Choosing operators to bound an electron attachment energy: 6 electrons in 5 orbitals of thionyl imide

Thionyl imide (HNOS, SMILES N=S=O). Bond lengths in Å: N–S 1.52; S–O 1.44. We keep 6 electrons in 5 localized RHF/6-31G orbitals, and freeze the other 26. Filled in the mean field: 1 = σ(S–O), 2 = π(N–S), 3 = p(O). Empty: 4 = π*(N–S–O), 5 = σ*(S–O).

Let a_p and b_p remove an up and a down electron from orbital p, and E_pq = a_p†a_q + b_p†b_q. Then H = Σ h_pq E_pq + ½ Σ (pq|rs) (E_pq E_rs − δ_qr E_ps) is defined by these rounded integrals, with h_pq = h_qp and (pq|rs) = (qp|rs) = (rs|pq). Any others are set to zero. That can drop small repulsion integrals, apart from their mean field, which we add to h. With that and the rounding, this H is only a model of the active space. Energies are in millihartree.
h11 = −3699, h22 = −2170, h33 = −2769, h44 = −2097, h55 = −2307, h15 = 276, h23 = −168, h24 = 168, h34 = −256
(11|11) = 781, (11|22) = 326, (11|33) = 579, (11|44) = 401, (11|55) = 618, (22|22) = 454, (22|33) = 279, (22|44) = 417, (22|55) = 326, (33|33) = 611, (33|44) = 374, (33|55) = 502, (44|44) = 426, (44|55) = 386, (55|55) = 544
(12|12) = 9, (13|13) = 54, (14|14) = 12, (15|15) = 152, (23|23) = 24, (24|24) = 128, (25|25) = 11, (34|34) = 106, (35|35) = 23, (45|45) = 19
(11|15) = −112, (11|23) = 39, (11|24) = −73, (11|34) = 99, (22|15) = 47, (22|23) = −17, (22|24) = 57, (22|34) = −70, (33|15) = −132, (33|23) = 13, (33|24) = −41, (33|34) = 152, (44|15) = 2, (44|23) = −6, (44|24) = 27, (44|34) = −16, (55|15) = −83, (55|23) = 28, (55|24) = −59, (55|34) = 73
(12|13) = 13, (12|14) = −6, (12|25) = 9, (12|35) = 5, (12|45) = −10, (13|14) = 7, (13|25) = 12, (13|35) = −16, (13|45) = −26, (14|25) = −7, (14|35) = −15, (14|45) = 3, (15|23) = 13, (15|24) = −12, (15|34) = −93, (23|24) = −53, (23|34) = 3, (24|34) = −27, (25|35) = 5, (25|45) = −11, (35|45) = 3

Let E₁ be the lowest energy of this finite-basis H for 6 electrons with total spin 0 (sector 1), and E₂ that for 7 electrons with total spin 1/2 (sector 2), in the same orbitals. To bound E₂ − E₁ we need both energies from both sides. ⟨H⟩ is linear in the moments γ_pq = ⟨E_pq⟩ and Γ(pq|rs) = ⟨E_pq E_rs⟩ − δ_qr γ_ps, the spin-free one- and two-electron reduced density matrices (RDMs). As H is real, we can take the state to be real, with γ_pq = γ_qp and Γ(pq|rs) = Γ(rs|pq) = Γ(qp|sr). Minimizing ⟨H⟩ over all values of the moments that meet a chosen set of necessary conditions is a semidefinite program, and gives a lower bound (the variational 2-RDM method, or bootstrap).

Our operators are the excitations E_pq, the triplet excitations M_pq = √6 b_p†a_q, the singlet pairs S_pq = b_q a_p + b_p a_q, the triplet pairs T_pq = √6 a_q a_p, the hole pairs S† and T†, and c_p = √2 a_p and c†. The square roots only clear fractions. Averaging a state over all directions of its spin leaves γ and Γ unchanged, so we always do so, for trial states too. Then γ and Γ determine the averages of our operators' products. Normal ordering gives
⟨E_pq†E_rs⟩ = δ_pr γ_qs + Γ(qp|rs)
⟨M_pq†M_rs⟩ = 3δ_pr γ_qs − Γ(qp|rs) − 2Γ(qs|rp)
⟨S_pq†S_rs⟩ = Γ(pr|qs) + Γ(ps|qr)
For holes, add 2δ_pq w_rs + 2δ_rs w_pq − δ_ps w_rq − δ_rq w_ps to each Γ(pq|rs), where w = δ − γ.

The N-representability conditions that we impose are:
- Sum rules, two for the number of electrons and one for the total spin: in sector 1, Σ γ_pp = 6, Σ_r Γ(pq|rr) = 5γ_pq and Σ_r Γ(pr|rq) = −γ_pq, and in sector 2, Σ γ_pp = 7, Σ_r Γ(pq|rr) = 6γ_pq and Σ Γ(pq|qp) = −12.
- Box bounds: 0 ≤ γ_pp ≤ 2, 0 ≤ Γ(pp|qq) ≤ 4, and any other γ is within ±1 and Γ within ±2.
- ⟨A†A⟩ ≥ 0 for each single operator A above.
- The square O†O has ⟨O†O⟩ ≥ 0 for every real combination O of the operators in a chosen basis, so that their moment matrix ⟨A†B⟩ is positive semidefinite. It has a block for each type of operator, and the constant 1 counts as type E. Complete blocks give the P (S, T), Q (S†, T†) and G (E, M) conditions.

This H is small enough to diagonalize, so we do that first. To make a trial state for each sector, we take the main kets of its exact lowest state, and optimize and round their amplitudes. Each trial state, which we don't normalize, gives an upper bound. In its kets, pq creates the singlet pair a_p†b_q† + a_q†b_p†, pp creates a_p†b_p†, and a lone p creates a_p†.
ψ₁ = 100|11 22 33⟩ − 20|11 33 44⟩ − 15|11 22 44⟩ − 12|11 23 44⟩ − 6|11 22 34⟩ − 6|22 33 55⟩ + 4|15 22 34⟩ − 3|11 24 33⟩ − 2|11 22 55⟩ + 2|15 22 44⟩ − |13 22 45⟩ + |15 23 44⟩ + |15 24 33⟩ + |22 44 55⟩ + |33 44 55⟩
Its energy is U₁ ≈ −10941.794, and its correlation energy, counted from its first ket, is 74. The orbitals hold 1.98, 1.90, 1.92, 0.18 and 0.02 electrons.

ψ₂ = 100|11 22 33 4⟩ + 10|11 33 44 2⟩ − 6|22 33 55 4⟩ − 4|11 22 44 3⟩ − 4|15 22 44 3⟩ − 2|11 22 55 4⟩ − |11 33 55 2⟩ + |13 22 44 5⟩ + |22 44 55 3⟩ − |33 44 55 2⟩
Its energy is U₂ ≈ −10848.496, and its correlation energy, counted from the determinant of its most occupied natural orbitals, is 17.6. The orbitals hold 1.99, 1.99, 1.99, 1.02 and 0.01 electrons. We also solve each sector with complete blocks beforehand, and use those bounds and the exact energies to decide when to stop.

Each sector's gap is its U minus its lower bound, a gain is a rise of that bound, and the window on E₂ − E₁ is the sum of the two gaps. We use one basis for both sectors. We start with the operators that come nearest to annihilating ψ₁:
Block E: all but the constant, E11, E22, E33, E41, E42, E43, E51, E52 and E53
Block M: all but M41, M42, M43, M51, M52 and M53
Block S: all but S11, S12, S13, S22, S23 and S33
Block S†: all but S44†, S45† and S55†
Block T: all but T12, T13 and T23
Block T†: all but T45†
Block c: c4, c5
Block c†: c1†, c2†, c3†
The bounds are then −12370 and −12332.

At each step we look for single operators or groups of up to three that would rule out either sector's minimizer, and shortlist them by cheap estimates that use the trial states. We try each candidate by solving both sectors again, and keep the one that narrows the window most per operator. Those that we show or work through are picked afterwards: the winner, the best for each sector alone, and a sample that favours the better ones. We give each with the lowest eigenvalue that its block would have at each sector's minimizer. It can gain only where that is negative. Choices are made before rounding, and ties or very near ties are broken arbitrarily. Gains, losses and computed bounds follow from the rounded gaps, so a very small gain or loss shows as zero. Moments, matrix entries, weights and other diagnostics are each rounded from unrounded values, so they can disagree in the last digits, or show as zero when small. Numbers are computed in floating point unless they are called proved. Proved bounds are rounded outwards, and their differences come from the printed numbers. By the minimizer we mean the optimal moments, taken near their analytic centre if they aren't unique.

The dual solution is a certificate: it writes ⟨H⟩ as the bound plus nonnegative terms, such as weighted squares. A term's slack is its value in ψ, so the slacks add up to the gap and show where the bound, or ψ, falls short. In a tight certificate, an operator's square can therefore have a large weight only if the operator nearly annihilates ψ. A certificate's split into squares isn't unique, so squares that we quote in different places can come from different splits.

Step 1. The gaps are 1428 and 1484. We try 21 candidates, and show 9.
Sector 1. Slack in each block or other part of the certificate, leaving out any that rounds to zero: box bounds 1371, single operators 13, E 8, M 11, S 2, S† 14, T 1, T† 8.
Sector 1. Terms with most slack, taking at most one from each block: 186(2 − Γ(15|34)) has 342; 152(2 + Γ(15|15)) has 287; 128(2 + Γ(24|24)) has 210.
Sector 1. The off-diagonal moments that lower the minimizer's energy most, relative to ψ₁, are γ15 = −1 (−0.02 in ψ₁; coefficient 552 in ⟨H⟩, counting every term with this moment), Γ(15|34) = 2 (0.16 in ψ₁; coefficient −186 in ⟨H⟩), Γ(15|15) = −2 (−0.11 in ψ₁; coefficient 152 in ⟨H⟩) and Γ(24|24) = −2 (−0.36 in ψ₁; coefficient 128 in ⟨H⟩).
The minimizer in sector 1 has Γ(25|25) = −2 (0.00 in ψ₁; coefficient 11 in ⟨H⟩), Γ(15|15) = −2 (−0.11 in ψ₁; coefficient 152 in ⟨H⟩), γ11 = 2, γ22 = 2, γ55 = 0, Γ(11|11) = 2, Γ(12|12) = 0, Γ(22|22) = 2 and Γ(55|55) = 0. For O = S11† + S22† + S55†,
⟨O†O⟩ = [4 − 4γ11 + 2Γ(11|11)] + [4 − 4γ22 + 2Γ(22|22)] + [4 − 4γ55 + 2Γ(55|55)] + 4Γ(12|12) + 4Γ(15|15) + 4Γ(25|25) = 0.00 + 0.00 + 4.00 + 0.00 − 8.00 − 8.00 = −12.00, against 3.7 in ψ₁.
add | eigenvalue in sector 1 | in sector 2 | gain in sector 1 | in sector 2
E41, E52, E53 | −5.2 | −5.2 | 199 | 197
E42 | −2.6 | −3.0 | 347 | 394
E43 | −2.6 | −3.0 | 612 | 670
M41, M52, M53 | −15 | −16 | 452 | 461
M43 | −7.8 | −9.0 | 374 | 395
M53 | −8.2 | −7.8 | 331 | 322
S11, S22, S33 | −8.1 | −8.0 | 732 | 702
S33 | −4.0 | −4.0 | 222 | 210
S55† | −6.5 | −6.2 | 381 | 378
We keep E43, which moves an electron from p(O) to π*(N–S–O). The new certificate in sector 2 has E43 in the square of E15 − 0.57 E34 + 0.29 E24 − 0.28 E43 + …, with weight 332, and its cross terms with E43 supply all of the coefficient −186 of Γ(15|34) in ⟨H⟩.

Step 2. The gaps are 816 and 814. We try 19 candidates, and show 11.
Sector 1. Slack by part: box bounds 747, E 34, M 4, S† 22, T† 9.
Sector 1. Terms with most slack: 152(2 + Γ(15|15)) has 287; 128(2 + Γ(24|24)) has 210.
The minimizer in sector 2 has Γ(15|15) = −2 (−0.12 in ψ₂; coefficient 152 in ⟨H⟩) and Γ(14|25) = 2 (0.00 in ψ₂; coefficient −14 in ⟨H⟩). For A = M15, B = M24 and C = M51,
⟨A†A⟩ = 3γ55 − 2Γ(11|55) − Γ(15|51) = 0.02
⟨A†B⟩ = −2Γ(12|45) − Γ(15|42) = 0.00, ⟨B†B⟩ = 3γ44 − 2Γ(22|44) − Γ(24|42) = 0.04
⟨A†C⟩ = −3Γ(15|15) = 6, ⟨B†C⟩ = −2Γ(14|25) − Γ(15|24) = −6, ⟨C†C⟩ = 3γ11 − 2Γ(11|55) − Γ(15|51) = 5.90
So O = A − B − C has ⟨O†O⟩ = −18, against 5.3 in ψ₂.
add | eigenvalue 1 | eigenvalue 2 | gain 1 | gain 2
E41 | −2.9 | −3.0 | 112 | 109
E41, E52, E53 | −5.2 | −5.3 | 198 | 195
M41, M52, M53 | −14 | −13 | 239 | 237
M51 | −7.8 | −6.9 | 361 | 371
M53 | −7.1 | −6.3 | 122 | 119
S11, S22 | −6.4 | −6.2 | 467 | 445
S11, S22, S23 | −6.8 | −6.9 | 499 | 467
S11, S22, S33 | −7.4 | −6.9 | 549 | 505
S22 | −4.0 | −4.0 | 195 | 181
S44† | −4.7 | −5.7 | 281 | 291
S55† | −6.5 | −6.3 | 363 | 366
We keep M51, which moves an electron from σ(S–O) to σ*(S–O) and flips its spin. The new certificate in sector 2 has M51 in the square of M15 − 0.3 M34 − 0.17 M51 − 0.14 M24 + …, with weight 145, and its cross terms with M51 supply all of the coefficient 152 of Γ(15|15) in ⟨H⟩.

Step 3. The gaps are 455 and 443. We try 17 candidates, and show 6.
Sector 2. Slack by part: box bounds 401, E 21, M 13, S 1, S† 5, T† 2.
Sector 2. Terms with most slack: 128(2 + Γ(24|24)) has 256.
The minimizer in sector 2 has Γ(14|14) = −2 (0.00 in ψ₂; coefficient 12 in ⟨H⟩), γ11 = 1.95, γ44 = 1.06, Γ(11|11) = 1.91 and Γ(44|44) = 0.12. For O = S11† + S44†,
⟨O†O⟩ = [4 − 4γ11 + 2Γ(11|11)] + [4 − 4γ44 + 2Γ(44|44)] + 4Γ(14|14) = 0.02 + 0.00 − 8.00 = −7.98, against 0.02 in ψ₂.
add | eigenvalue 1 | eigenvalue 2 | gain 1 | gain 2
E52 | −2.2 | −2.2 | 58 | 63
M41 | −5.1 | −5.4 | 54 | 57
M42 | −4.3 | −4.7 | 212 | 230
S11, S22, S33 | −6.1 | −5.6 | 291 | 251
S22 | −4.0 | −4.0 | 187 | 169
S44† | −5.0 | −5.7 | 288 | 301
We keep S44†, which puts a singlet pair into π*(N–S–O).

Step 4. The gaps are 167.4 and 141.6. We try 16 candidates, and show 8.
Sector 1. Terms with most slack: 23(2 + Γ(35|35)) has 45; 17(2 − Γ(15|24)) has 33.
Sector 1. Off the diagonal, the energy is lowered most by Γ(15|24) = 2 (0.04 in ψ₁; coefficient −24 in ⟨H⟩), Γ(35|35) = −2 (−0.04 in ψ₁; coefficient 23 in ⟨H⟩) and Γ(15|15) = −0.35 (−0.11 in ψ₁; coefficient 152 in ⟨H⟩).
The minimizer in sector 1 has Γ(25|35) = −2 (0.00 in ψ₁; coefficient 10 in ⟨H⟩), γ33 = 1.87, γ55 = 0.08, Γ(22|55) = 0.09, Γ(25|52) = −0.05, Γ(33|55) = 0.09 and Γ(35|53) = −0.05. For O = M25 − 0.6 M53,
⟨O†O⟩ = [3γ55 − 2Γ(22|55) − Γ(25|52)] + 0.36[3γ33 − 2Γ(33|55) − Γ(35|53)] + 3.6Γ(25|35) = 0.11 + 1.97 − 7.20 = −5.12, against 2.1 in ψ₁.
add | eigenvalue 1 | eigenvalue 2 | gain 1 | gain 2
E51 | −1.2 | −1.3 | 54.1 | 43.0
E52 | −2.2 | −2.1 | 50.8 | 59.0
M41 | −1.5 | −2.0 | 37.7 | 39.9
M53 | −6.2 | −6.1 | 69.0 | 65.7
S22, S23, S33 | −5.5 | −5.5 | 85.9 | 80.7
S33 | −2.6 | −2.4 | 41.0 | 39.8
S55† | −5.3 | −5.3 | 99.2 | 91.5
T12 | −1.2 | −1.1 | 21.6 | 24.5
We keep S55†, which puts a singlet pair into σ*(S–O). The new certificate in sector 1 has S55† in the square of S11† − 0.34 S15† + 0.22 S33† + 0.16 S55† + …, with weight 164, and its cross terms with S55† supply all of the coefficient 23 of Γ(35|35) in ⟨H⟩.

Step 5. The gaps are 68.2 and 50.1. We try 17 candidates, and show 7.
Sector 1. Slack by part: box bounds 33, E 12, M 10, S† 11, T† 2.
Sector 2. Slack by part: box bounds 34, E 7, M 7, S† 2.
Sector 2. Terms with most slack: 17(2 − Γ(15|24)) has 34.
The minimizer in sector 1 has Γ(15|24) = 2 (0.04 in ψ₁; coefficient −24 in ⟨H⟩), γ22 = 1.90, γ55 = 0.06, Γ(15|51) = −0.01 and Γ(24|42) = −0.09. For O = E15 − 0.7 E42,
⟨O†O⟩ = [γ55 + Γ(15|51)] + 0.49[γ22 + Γ(24|42)] − 1.4Γ(15|24) = 0.05 + 0.89 − 2.80 = −1.86, against 0.86 in ψ₁.
add | eigenvalue 1 | eigenvalue 2 | gain 1 | gain 2
E11 | −0.0060 | −0.012 | 0.5 | 0.4
E33 | −0.0064 | −0.019 | 0.6 | 0.7
E42 | −1.3 | −1.6 | 33.1 | 33.7
E51 | −1.2 | −1.3 | 43.9 | 40.0
M41 | −1.4 | −1.9 | 34.1 | 37.9
S13 | −0.043 | 0 | 0.7 | 0.0
T45† | −1.3 | −1.8 | 31.0 | 33.1
We keep E51, which moves an electron from σ(S–O) to σ*(S–O).

Step 6. The gaps are 24.31 and 10.08. We try 19 candidates, and show 8.
Sector 1. Slack by part: E 8.2, M 9.0, S† 5.2, T† 1.9.
Sector 2. Slack by part: single operators 0.1, E 2.9, M 3.9, S 0.2, S† 2.0, T† 1.0.
The minimizer in sector 1 has Γ(14|35) = 0.34 (−0.05 in ψ₁; coefficient −30 in ⟨H⟩) and Γ(11|33) = 3.70 (3.81 in ψ₁). For A = S13† and B = S45†,
⟨A†A⟩ = 2 − γ11 − γ33 + Γ(11|33) + Γ(13|31) = 0.02
⟨A†B⟩ = Γ(14|35) + Γ(15|34) = 0.56, ⟨B†B⟩ = 2 − γ44 − γ55 + Γ(44|55) + Γ(45|54) = 1.75
So O = A − 0.3B has ⟨O†O⟩ = −0.16, against 0.11 in ψ₁.
add | eigenvalue 1 | eigenvalue 2 | gain 1 | gain 2
E33 | −0.048 | −0.021 | 2.50 | 1.39
E42 | −0.11 | −0.019 | 3.58 | 1.70
E53 | −0.074 | −0.013 | 1.85 | 0.88
M41 | −0.18 | −0.13 | 5.74 | 7.64
M42 | −0.026 | −0.059 | 0.47 | 1.56
M52 | −0.045 | −0.011 | 0.74 | 0.26
S12, S13 | −0.14 | −0.045 | 4.98 | 1.52
S45† | −0.19 | −0.14 | 9.91 | 7.57
We keep S45†, which puts a singlet pair into π*(N–S–O) and σ*(S–O). To see why S13† and S45† go together, note that S13†|15 22 34⟩ = S45†|11 22 33⟩ and S13†|13 22 45⟩ = −2 S45†|11 22 33⟩. In ψ₁, |15 22 34⟩, |13 22 45⟩ and |11 22 33⟩ have amplitudes 4, −1 and 100, so they cancel in S13† − 0.06 S45†. Its square averages to 0.0012 in ψ₁, against 0.0075 for S13† alone. The new certificate in sector 1 has S45† in the square of S13† + 0.52 S12† − 0.22 S35† − 0.09 S45† + …, with weight 178, and its cross terms with S45† supply −32 of the coefficient −186 of Γ(15|34) in ⟨H⟩.

Step 7. The gaps are 14.40 and 2.511. We try 20 candidates, and show 8.
The minimizer in sector 2 has Γ(45|45) = −0.0136 (−0.002 in ψ₂; coefficient 19 in ⟨H⟩), Γ(11|11) = 1.98, Γ(14|14) = 0.00, Γ(15|15) = −0.130, Γ(44|44) = 0.032 and Γ(55|55) = 0.0092. For O = S55 + 0.4 S44 + 0.07 S11,
⟨O†O⟩ = 2Γ(55|55) + 0.32Γ(44|44) + 0.0098Γ(11|11) + 1.6Γ(45|45) + 0.28Γ(15|15) + 0.112Γ(14|14) = 0.0184 + 0.0102 + 0.0194 − 0.0218 − 0.0364 + 0.0000 = −0.0102, against 0.010 in ψ₂.
add | eigenvalue 1 | eigenvalue 2 | gain 1 | gain 2
E11 | −0.063 | −0.0048 | 2.41 | 0.295
E22, E33, E42 | −0.12 | −0.012 | 9.17 | 0.987
E33 | −0.069 | −0.0073 | 2.61 | 0.407
M42 | −0.12 | −0.010 | 2.20 | 0.498
M53 | −0.0037 | −0.0041 | 0.02 | 0.151
S11 | −0.012 | −0.011 | 0.03 | 0.103
S33 | −0.026 | −0.0031 | 0.09 | 0.014
T45† | −0.13 | −0.030 | 2.63 | 0.857
We keep T45†, which puts a triplet pair into π*(N–S–O) and σ*(S–O). The new certificate in sector 1 has T45† in the square of T12† − 0.75 T35† − 0.66 T25† + 0.07 T45† + …, with weight 34, and its cross terms with T45† supply −4.6 of the coefficient −24 of Γ(15|24) in ⟨H⟩.

Step 8. The gaps are 11.77 and 1.654. We try 21 candidates, and show 11.
Sector 1. Terms with most slack: the square of E15 − 0.22 E34 − 0.15 E43 + 0.14 E23 + … with weight 459 has 2.8; the square of T13† + 0.63 T35† − 0.53 T12† + 0.52 T25† + … with weight 41 has 1.8.
The minimizer in sector 2 has Γ(25|52) = −0.0149 (−0.0124 in ψ₂; coefficient 11 in ⟨H⟩) and Γ(25|25) = −0.05 (0.00 in ψ₂; coefficient 11 in ⟨H⟩). For A = E25, B = E54 and C = E52,
⟨A†A⟩ = γ55 + Γ(25|52) = 0.0010
⟨A†B⟩ = Γ(25|45) = 0.028, ⟨B†B⟩ = γ44 + Γ(45|54) = 1.00
⟨A†C⟩ = Γ(25|25) = −0.048, ⟨B†C⟩ = γ24 + Γ(25|54) = −0.09, ⟨C†C⟩ = γ22 + Γ(25|52) = 1.98
So O = A − 0.03B + 0.02C has ⟨O†O⟩ = −0.00080, against 0.0014 in ψ₂.
add | eigenvalue 1 | eigenvalue 2 | gain 1 | gain 2
1 | −0.032 | −0.0013 | 1.76 | 0.139
E11, E42 | −0.046 | −0.0025 | 2.22 | 0.267
E22 | −0.027 | −0.00086 | 1.23 | 0.089
E22, E42 | −0.038 | −0.0022 | 1.65 | 0.216
E33 | −0.039 | −0.0017 | 2.20 | 0.176
E42 | −0.023 | 0 | 0.60 | 0.000
E52 | −0.00040 | −0.0013 | 0.02 | 0.114
E53 | −0.0038 | −0.00082 | 0.24 | 0.014
M43 | −0.020 | −0.00013 | 0.35 | 0.010
M52 | −0.000050 | −0.0040 | 0.00 | 0.210
S33 | −0.011 | −0.0018 | 0.02 | 0.010
We keep E33, which counts the electrons in p(O).

Step 9. The gaps are 9.57 and 1.478. We try 19 candidates, and show 8.
The minimizer in sector 1 has Γ(34|44) = 0.028 (0.013 in ψ₁; coefficient −32 in ⟨H⟩) and Γ(24|44) = −0.013 (−0.004 in ψ₁; coefficient 54 in ⟨H⟩). For A = S24, B = S34, C = S44 and D = S22,
⟨A†A⟩ = Γ(22|44) + Γ(24|42) = 0.0966
⟨A†B⟩ = Γ(23|44) + Γ(24|43) = 0.0823, ⟨B†B⟩ = Γ(33|44) + Γ(34|43) = 0.1433
⟨A†C⟩ = 2Γ(24|44) = −0.0265, ⟨B†C⟩ = 2Γ(34|44) = 0.0552, ⟨C†C⟩ = 2Γ(44|44) = 0.3443
⟨A†D⟩ = 2Γ(22|24) = −0.1931, ⟨B†D⟩ = 2Γ(23|24) = −0.055, ⟨C†D⟩ = 2Γ(24|24) = −0.749, ⟨D†D⟩ = 2Γ(22|22) = 3.73
So O = A − 0.7B + 0.5C + 0.14D has ⟨O†O⟩ = −0.0025, against 0.036 in ψ₁.
add | eigenvalue 1 | eigenvalue 2 | gain 1 | gain 2
E11 | −0.0075 | −0.000019 | 0.93 | 0.004
E22 | −0.026 | −0.00046 | 4.42 | 0.100
E41 | −0.0013 | −0.00042 | 0.07 | 0.044
M41 | −0.0087 | −0.00072 | 0.37 | 0.014
M42, M43 | −0.037 | −0.0021 | 0.95 | 0.063
M52 | −0.00041 | −0.0037 | 0.01 | 0.160
S22 | −0.0062 | −0.0019 | 0.02 | 0.009
S22, S23, S33 | −0.035 | −0.0037 | 0.47 | 0.019
We keep E22, which counts the electrons in π(N–S). The new certificate in sector 1 has E22 in the square of E15 − 0.6 E34 − 0.31 E33 + 0.28 E22 − 0.14 E43 + …, with weight 244, and its cross terms with E22 supply −100 of the coefficient −140 of Γ(22|34) in ⟨H⟩.

Step 10. The gaps are 5.15 and 1.378. We try 19 candidates, and show 8.
Sector 1. Slack by part: E 1.8, M 0.9, S† 2.2, T† 0.3.
Sector 2. Slack by part: single operators 0.06, E 0.32, M 0.29, S 0.09, S† 0.55, T† 0.07.
The minimizer in sector 2 has Γ(25|25) = −0.04 (0.00 in ψ₂; coefficient 11 in ⟨H⟩) and Γ(25|52) = −0.0141 (−0.0124 in ψ₂; coefficient 11 in ⟨H⟩). For A = E25, B = E52 and C = E54,
⟨A†A⟩ = γ55 + Γ(25|52) = 0.00082
⟨A†B⟩ = Γ(25|25) = −0.045, ⟨B†B⟩ = γ22 + Γ(25|52) = 1.98
⟨A†C⟩ = Γ(25|45) = 0.025, ⟨B†C⟩ = γ24 + Γ(25|54) = −0.09, ⟨C†C⟩ = γ44 + Γ(45|54) = 1.01
So O = A + 0.02B − 0.02C has ⟨O†O⟩ = −0.00071, against 0.0011 in ψ₂.
add | eigenvalue 1 | eigenvalue 2 | gain 1 | gain 2
1 | −0.0010 | −0.000043 | 0.31 | 0.016
E11 | −0.0030 | −0.000071 | 0.31 | 0.016
E41 | −0.0061 | −0.00043 | 0.35 | 0.041
E42 | −0.012 | −0.000095 | 0.35 | 0.009
E52 | −0.0026 | −0.0011 | 0.18 | 0.101
M42 | −0.026 | −0.0020 | 0.23 | 0.049
M52 | −0.00025 | −0.0033 | 0.01 | 0.160
S33 | −0.014 | −0.0016 | 0.04 | 0.008
We keep E41, which moves an electron from σ(S–O) to π*(N–S–O). The new certificate in sector 1 has E41 in the square of E45 − 0.78 E25 + 0.62 E35 + 0.07 E41 + …, with weight 40, and its cross terms with E41 supply −4.2 of the coefficient −14 of Γ(14|25) in ⟨H⟩.

Step 11. The gaps are 4.80 and 1.337. We try 18 candidates, and show 9.
Sector 2. Terms with most slack: the square of S22† + 0.73 S33† + 0.63 S11† + 0.4 S44† + … with weight 59 has 0.25; the square of E15 − 0.28 E34 − 0.14 E23 − 0.1 E33 + … with weight 559 has 0.20.
The minimizer in sector 2 has Γ(45|45) = −0.0146 (−0.002 in ψ₂; coefficient 19 in ⟨H⟩), Γ(11|11) = 1.98, Γ(14|14) = 0.00, Γ(15|15) = −0.128, Γ(44|44) = 0.031 and Γ(55|55) = 0.0097. For O = S55 + 0.4 S44 + 0.06 S11,
⟨O†O⟩ = 2Γ(55|55) + 0.32Γ(44|44) + 0.0072Γ(11|11) + 1.6Γ(45|45) + 0.24Γ(15|15) + 0.096Γ(14|14) = 0.0194 + 0.0099 + 0.0143 − 0.0234 − 0.0307 + 0.0000 = −0.0105, against 0.0092 in ψ₂.
add | eigenvalue 1 | eigenvalue 2 | gain 1 | gain 2
E52 | −0.00087 | −0.00083 | 0.07 | 0.067
E53 | −0.0056 | −0.00066 | 0.31 | 0.027
M42 | −0.012 | −0.0011 | 0.12 | 0.029
M43 | −0.0031 | −0.00016 | 0.06 | 0.012
M52 | −0.00019 | −0.0024 | 0.01 | 0.143
S11 | −0.0062 | −0.011 | 0.01 | 0.086
S11, S33 | −0.027 | −0.013 | 0.13 | 0.151
S22 | −0.0023 | −0.0014 | 0.00 | 0.007
S23 | 0.0021 | −0.000011 | 0.00 | 0.000
We keep E53, which moves an electron from p(O) to σ*(S–O).

Step 12. The gaps are 4.49 and 1.310. We try 17 candidates, and show 6.
Sector 1. Terms with most slack: the square of E15 − 0.27 E34 − 0.16 E33 + 0.14 E22 + … with weight 495 has 0.8; the square of S22† + 0.87 S11† + 0.74 S33† − 0.71 S24† + … with weight 46 has 0.7.
The minimizer in sector 2 has Γ(22|55) = 0.0281 (0.0247 in ψ₂) and Γ(25|25) = −0.04 (0.00 in ψ₂; coefficient 11 in ⟨H⟩). For A = M25, B = M52 and C = M54,
⟨A†A⟩ = 3γ55 − 2Γ(22|55) − Γ(25|52) = 0.0021
⟨A†B⟩ = −3Γ(25|25) = 0.112, ⟨B†B⟩ = 3γ22 − 2Γ(22|55) − Γ(25|52) = 5.93
⟨A†C⟩ = −3Γ(25|45) = −0.070, ⟨B†C⟩ = 3γ24 − 2Γ(24|55) − Γ(25|54) = −0.28, ⟨C†C⟩ = 3γ44 − 2Γ(44|55) − Γ(45|54) = 3.01
So O = A − 0.02B + 0.02C has ⟨O†O⟩ = −0.0014, against 0.0032 in ψ₂.
add | eigenvalue 1 | eigenvalue 2 | gain 1 | gain 2
E42 | −0.012 | −0.000079 | 0.34 | 0.009
M42, M43 | −0.029 | −0.0010 | 0.61 | 0.042
M43 | −0.0050 | −0.00032 | 0.11 | 0.018
M52 | −0.000089 | −0.0023 | 0.01 | 0.135
S23 | 0.0028 | −0.000013 | 0.00 | 0.000
S33 | −0.0065 | −0.0015 | 0.01 | 0.008
We keep E42, which moves an electron from π(N–S) to π*(N–S–O). Note that E24|11 33 44⟩ = E42|11 22 33⟩. These kets have amplitudes −20 and 100 in ψ₁, so they cancel in E24 + 0.2 E42. Its square averages to 0.031 in ψ₁, against 0.10 for E24 alone. The new certificate in sector 1 has E42 in the square of E24 − 0.71 E34 − 0.48 E23 + 0.27 E42 + …, with weight 43, and its cross terms with E42 supply 23 of the coefficient 128 of Γ(24|24) in ⟨H⟩.

Step 13. The gaps are 4.15 and 1.301. We try 16 candidates, and show 8.
The minimizer in sector 2 has Γ(22|55) = 0.0278 (0.0247 in ψ₂) and Γ(25|25) = −0.04 (0.00 in ψ₂; coefficient 11 in ⟨H⟩). For A = M25, B = M52 and C = M54,
⟨A†A⟩ = 3γ55 − 2Γ(22|55) − Γ(25|52) = 0.0022
⟨A†B⟩ = −3Γ(25|25) = 0.110, ⟨B†B⟩ = 3γ22 − 2Γ(22|55) − Γ(25|52) = 5.93
⟨A†C⟩ = −3Γ(25|45) = −0.071, ⟨B†C⟩ = 3γ24 − 2Γ(24|55) − Γ(25|54) = −0.28, ⟨C†C⟩ = 3γ44 − 2Γ(44|55) − Γ(45|54) = 3.02
So O = A − 0.02B + 0.02C has ⟨O†O⟩ = −0.0012, against 0.0032 in ψ₂.
add | eigenvalue 1 | eigenvalue 2 | gain 1 | gain 2
1 | −0.0014 | −0.000025 | 0.41 | 0.012
E52 | −0.0012 | −0.00069 | 0.12 | 0.051
M41 | −0.0069 | −0.00033 | 0.20 | 0.008
M42 | −0.0042 | −0.00066 | 0.01 | 0.024
M52 | −0.00032 | −0.0022 | 0.01 | 0.129
S11, S22, S33 | −0.028 | −0.014 | 0.38 | 0.180
S11, S33 | −0.022 | −0.012 | 0.21 | 0.138
S22 | −0.00017 | −0.0013 | 0.00 | 0.007
We keep the constant.

Step 14. The gaps are 3.74 and 1.289. We try 14 candidates, and show 7.
The minimizer in sector 1 has Γ(44|55) = 0.024 (0.011 in ψ₁). For A = M45, B = M31, C = M21 and D = M41,
⟨A†A⟩ = 3γ55 − 2Γ(44|55) − Γ(45|54) = 0.0166
⟨A†B⟩ = −Γ(13|45) − 2Γ(15|43) = 0.0399, ⟨B†B⟩ = 3γ11 − 2Γ(11|33) − Γ(13|31) = 0.2393
⟨A†C⟩ = −Γ(12|45) − 2Γ(15|42) = −0.0168, ⟨B†C⟩ = −2Γ(11|23) − Γ(12|31) = −0.2107, ⟨C†C⟩ = 3γ11 − 2Γ(11|22) − Γ(12|21) = 0.299
⟨A†D⟩ = 3γ15 − Γ(14|45) − 2Γ(15|44) = −0.056, ⟨B†D⟩ = −2Γ(11|34) − Γ(13|41) = 0.314, ⟨C†D⟩ = −2Γ(11|24) − Γ(12|41) = 0.184, ⟨D†D⟩ = 3γ11 − 2Γ(11|44) − Γ(14|41) = 5.42
So O = A − 0.55B − 0.4C + 0.05D has ⟨O†O⟩ = −0.0030, against 0.010 in ψ₁.
add | eigenvalue 1 | eigenvalue 2 | gain 1 | gain 2
M41 | −0.0061 | −0.00048 | 0.16 | 0.016
M42 | −0.0091 | −0.00079 | 0.07 | 0.032
M52 | −0.0010 | −0.0023 | 0.02 | 0.149
S11 | −0.011 | −0.011 | 0.09 | 0.080
S11, S22, S33 | −0.032 | −0.014 | 0.41 | 0.180
S23 | −0.000017 | −0.000025 | 0.00 | 0.000
S33 | −0.010 | −0.0015 | 0.04 | 0.007
We keep S11, S22 and S33. Note that S55|22 33 55⟩ = S11|11 22 33⟩. These kets have amplitudes −6 and 100 in ψ₁, so they cancel in S55 + 0.06 S11. Its square averages to 0.0019 in ψ₁, against 0.015 for S55 alone. The new certificate in sector 1 has S11 in the square of S55 + 0.14 S44 − 0.14 S24 + 0.06 S11 + …, with weight 28.

With 16 operators added, the gaps are 3.33 and 1.109. We stop here, because little is left to gain in this way. Complete blocks would leave 2.726 and 0.908.

The sum-of-squares certificate for the conditions that we chose, rounded to rational numbers and verified in exact arithmetic, proves E₁ ≥ −10945.13. These are some of its main squares:
weight | operator | slack
537 | E15 − 0.25 E34 + 0.21 E22 − 0.33 + … | 0.70
93 | E24 + 0.61 E22 + 0.57 E44 − 1.77 + … | 0.15
82 | S22† − 0.31 S34† + 0.26 S44† + 0.17 S33† + … | 0.28
69 | E34 − 0.71 E22 − 0.59 E44 + 1.7 + … | 0.16
Since E15 puts an electron into the nearly full σ(S–O), it nearly annihilates ψ₁, and its square averages to only 0.024 there.

The sum-of-squares certificate for the conditions that we chose, rounded to rational numbers and verified in exact arithmetic, proves E₂ ≥ −10849.605. These are some of its main squares:
weight | operator | slack
566 | E15 − 0.29 E34 + 0.18 E44 − 0.44 + … | 0.17
204 | S13† + 0.44 S25† + 0.35 S12† − 0.14 S35† + … | 0.07
140 | S11† + 0.2 S33† + 0.12 S22† + 0.08 S23† + … | 0.05
97 | E21 − 0.74 E35 − 0.39 E25 + 0.36 E14 + … | 0.13
Since E15 puts an electron into the nearly full σ(S–O), it nearly annihilates ψ₂, and its square averages to only 0.015 there.

With the trial states, we have proved −10945.13 ≤ E₁ ≤ −10941.79 and −10849.61 ≤ E₂ ≤ −10848.49, and so 92.18 ≤ E₂ − E₁ ≤ 96.64. In particular, sector 1 is the lower. This holds for this rounded H, and is not a bound for the real molecule. Our earlier diagonalization gave E₂ − E₁ ≈ 94.09.